Ising model on the three-layer fcc(100) film, with J₁, J₁′, J₁″, J₂″ and h

The infinite three-layer fcc(100) film consists of the integer points (x, y, z) with x + y + z even and z = 0, 2 (type A) or 1 (type B), with metric R² = x² + y² + z². Each site has a spin σ = ±1, and H = Σ J σᵢσⱼ − Σ h σᵢ, counting each pair once, with couplings labelled by symmetry class.

class | R² | example | pairs per site
1 | 2 | (0,0,0) to (1,0,1), A–B | 8/3
1′ | 2 | (0,0,0) to (1,1,0), A–A | 4/3
1″ | 2 | (1,0,1) to (0,1,1), B–B | 2/3
2″ | 4 | (0,0,0) to (0,0,2), A–A, Δz = ±2 | 1/3

Bound the ground-state energy per site, E₀, for (J₁, J₁′, J₁″, J₂″, h) = (6, 6, 4, −3, 2), (5, 5, 4, 2, 5), (−3, −3, 1, 2, 1) and (3, 3, −1, 1, 1).

With spatial averages M = ⟨σ⟩ and C = ⟨σᵢσⱼ⟩, the energy per site is E = (8/3)J₁C₁ + (4/3)J₁′C₁′ + (2/3)J₁″C₁″ + (1/3)J₂″C₂″ − (2/3)hM_A − (1/3)hM_B. An inequality that holds in every state of a small cluster can be averaged over all the cluster's symmetry images. That makes it a linear constraint on these moments in any configuration, periodic or not. Below, a, b, c, … are the values on a cluster's sites, in order, and brackets give the classes of their pairs. Each step adds a constraint that the last optimum violates, and minimizes E again. The steps were picked from a wider search, with the final certificate known.

For (6, 6, 4, −3, 2), E = −(4/3)M_A − (2/3)M_B + 16C₁ + 8C₁′ + (8/3)C₁″ − C₂″. Term by term, E ≥ −89/3 at the moments (M_A, M_B, C₁, C₁′, C₁″, C₂″) = (1, 1, −1, −1, −1, 1).
On the pair a (0,0,0), b (1,1,0) [types AA; in class 1′], L₁ = ⟨(1−a)(1−b)⟩ = 1 − 2M_A + C₁′ ≥ 0. It was −2 at the last optimum; now linear programming gives E ≥ −85/3 at (0, 1, −1, −1, −1, 1).
On (1,0,1), (0,1,1) [types BB; in class 1″], L₂ = ⟨(1−a)(1−b)⟩ = 1 − 2M_B + C₁″ ≥ 0. It was −2; now E ≥ −83/3 at (0, 0, −1, −1, −1, 1).
On the equilateral triangle a (0,0,0), b (1,1,0), c (1,0,1) [types AAB; ac, bc in class 1; ab in 1′], ⟨(a+b+c)²⟩ = 3 + 4C₁ + 2C₁′ ≥ 1, as the sum is odd, so L₃ = 1 + 2C₁ + C₁′ ≥ 0. It was −2; now E ≥ −13 at (1, 0, −1, 1, −1, 1).
On (0,0,0), (1,0,1) [types AB; in class 1], L₄ = ⟨(1−a)(1−b)⟩ = 1 − M_A − M_B + C₁ ≥ 0. It was −1; now E ≥ −37/3 at (1, −1, −1, 1, −1, 1).
On (0,0,0), (1,0,1), (0,1,1) [types ABB; ab, ac in 1; bc in 1″], (a+b+c)² ≥ 1 gives L₅ = 1 + 2C₁ + C₁″ ≥ 0. It was −2; now E ≥ −35/3 at (0, 0, 0, −1, −1, 1).
The certificate is E + 35/3 = (2/3)L₁ + (1/3)L₂ + (22/3)L₃ + (2/3)L₅ + (5/3)(1 + C₁″) + (1 − C₂″), in which no term is negative. From above, a search of periodic cells suggests σ = −1 only where x ≡ 0 mod 2 (6-site cell). Per cell 8 of 16, 8 of 8, 4 of 4 and 0 of 2 pairs are antiparallel, which matches the optimum, so E₀ = −35/3.
Relative to the ordering energy (a uniformly random configuration’s energy minus this one’s), 35/3, the gap went 154%, 143%, 137%, 11%, 5.7%, 0, and dropping one constraint reopens it to 11% (L₁), 5.7% (L₂), 91% (L₃) or 5.7% (L₅). For general couplings the multipliers are h/3 on L₁, h/6 on L₂, (4J₁′ − h)/3 on L₃, (4J₁ − 4J₁′ + h)/3 on L₅, (8J₁′ + 4J₁″ − 8J₁ − 3h)/6 on (1 + C₁″) and −J₂″/3 on (1 − C₂″). Varying h alone, the proof holds for 0 ≤ h ≤ 16/3.

For (5, 5, 4, 2, 5), E = −(10/3)M_A − (5/3)M_B + (40/3)C₁ + (20/3)C₁′ + (8/3)C₁″ + (2/3)C₂″. With L₁ to L₅, E ≥ −10 at (0, 0, 0, −1, −1, −1).
The certificate is E + 10 = (5/3)L₁ + (5/6)L₂ + 5L₃ + (5/3)L₅ + (1/6)(1 + C₁″) + (2/3)(1 + C₂″). Take σ = −1 only where 2x + z ≡ 0, 1 mod 4 (6-site cell). Per cell 8 of 16, 8 of 8, 4 of 4 and 2 of 2 pairs are antiparallel, which matches the optimum, so E₀ = −10.
Relative to the ordering energy, 10, dropping one constraint reopens the gap to 33% (L₁), 17% (L₂), 80% (L₃) or 17% (L₅). As C₁ = (1/2)L₅ − (1/2)(1 + C₁″), any configuration within ε of E₀ has −3ε ≤ C₁ ≤ (3/10)ε.

For (−3, −3, 1, 2, 1), E = −(2/3)M_A − (1/3)M_B − 8C₁ − 4C₁′ + (2/3)C₁″ + (2/3)C₂″. With L₁ to L₅, E ≥ −14 at (1, 0, 1, 1, −1, −1).
On (0,0,0), (0,0,2) [types AA; in class 2″], L₆ = ⟨(1−a)(1−b)⟩ = 1 − 2M_A + C₂″ ≥ 0. It was −2; now E ≥ −40/3 at (0, 0, 1, 1, −1, −1).
On the sites of L₅, (b+c−a)² ≥ 1 gives L₇ = 1 − 2C₁ + C₁″ ≥ 0. It was −2; now E ≥ −37/3 at (0, 1, 1, 1, 1, −1).
On (0,0,0), (1,0,1), (0,0,2) [types ABA; ab, bc in 1; ac in 2″], (a−b+c)² ≥ 1 gives L₈ = 1 − 2C₁ + C₂″ ≥ 0. It was −2; now E ≥ −35/3 at (1, 1, 1, 1, 1, 1).
The certificate is E + 35/3 = (1/6)L₂ + (1/3)L₆ + (1/2)L₇ + (1/3)L₈ + (19/3)(1 − C₁) + 4(1 − C₁′). Take σ = +1 everywhere. Per cell 0 of 8, 0 of 4, 0 of 2 and 0 of 1 pairs are antiparallel, which matches the optimum, so E₀ = −35/3.
Relative to the ordering energy, 35/3, the gap went 20%, 14%, 5.7%, 0, and dropping one constraint reopens it to 8.6% (L₇) or 5.7% (L₈). Dropping just L₂ or L₆ costs nothing. For general couplings the multipliers are h/6 on L₂, h/3 on L₆, (4J₁″ − h)/6 on L₇, (J₂″ − h)/3 on L₈, (3h − 8J₁ − 4J₁″ − 2J₂″)/3 on (1 − C₁) and −4J₁′/3 on (1 − C₁′). Varying J₂″ alone, the proof holds for 1 ≤ J₂″ ≤ 23/2.

For (3, 3, −1, 1, 1), E = −(2/3)M_A − (1/3)M_B + 8C₁ + 4C₁′ − (2/3)C₁″ + (1/3)C₂″. With L₁ to L₈, E ≥ −16/3 at (0, 1, 0, −1, 1, −1).
The certificate is E + 16/3 = (1/6)L₁ + (23/6)L₃ + (1/3)L₄ + (2/3)(1 − C₁″) + (1/3)(1 + C₂″). Take σ = −1 only where 2x + z ≡ 0 mod 4 (6-site cell). Per cell 8 of 16, 8 of 8, 0 of 4 and 2 of 2 pairs are antiparallel, which matches the optimum, so E₀ = −16/3.
Relative to the ordering energy, 16/3, dropping one constraint reopens the gap to 144% (L₃). Dropping just L₁ or L₄ costs nothing. The simpler choice of σ = +1 on type A and σ = −1 on type B has moments (1, −1, −1, 1, 1, 1), so the certificate's nonzero term is 1 + C₂″ = 2, and it lies (1/3)·2 = 2/3 above the lower bound.

The searches whose results were kept took 0.7 s.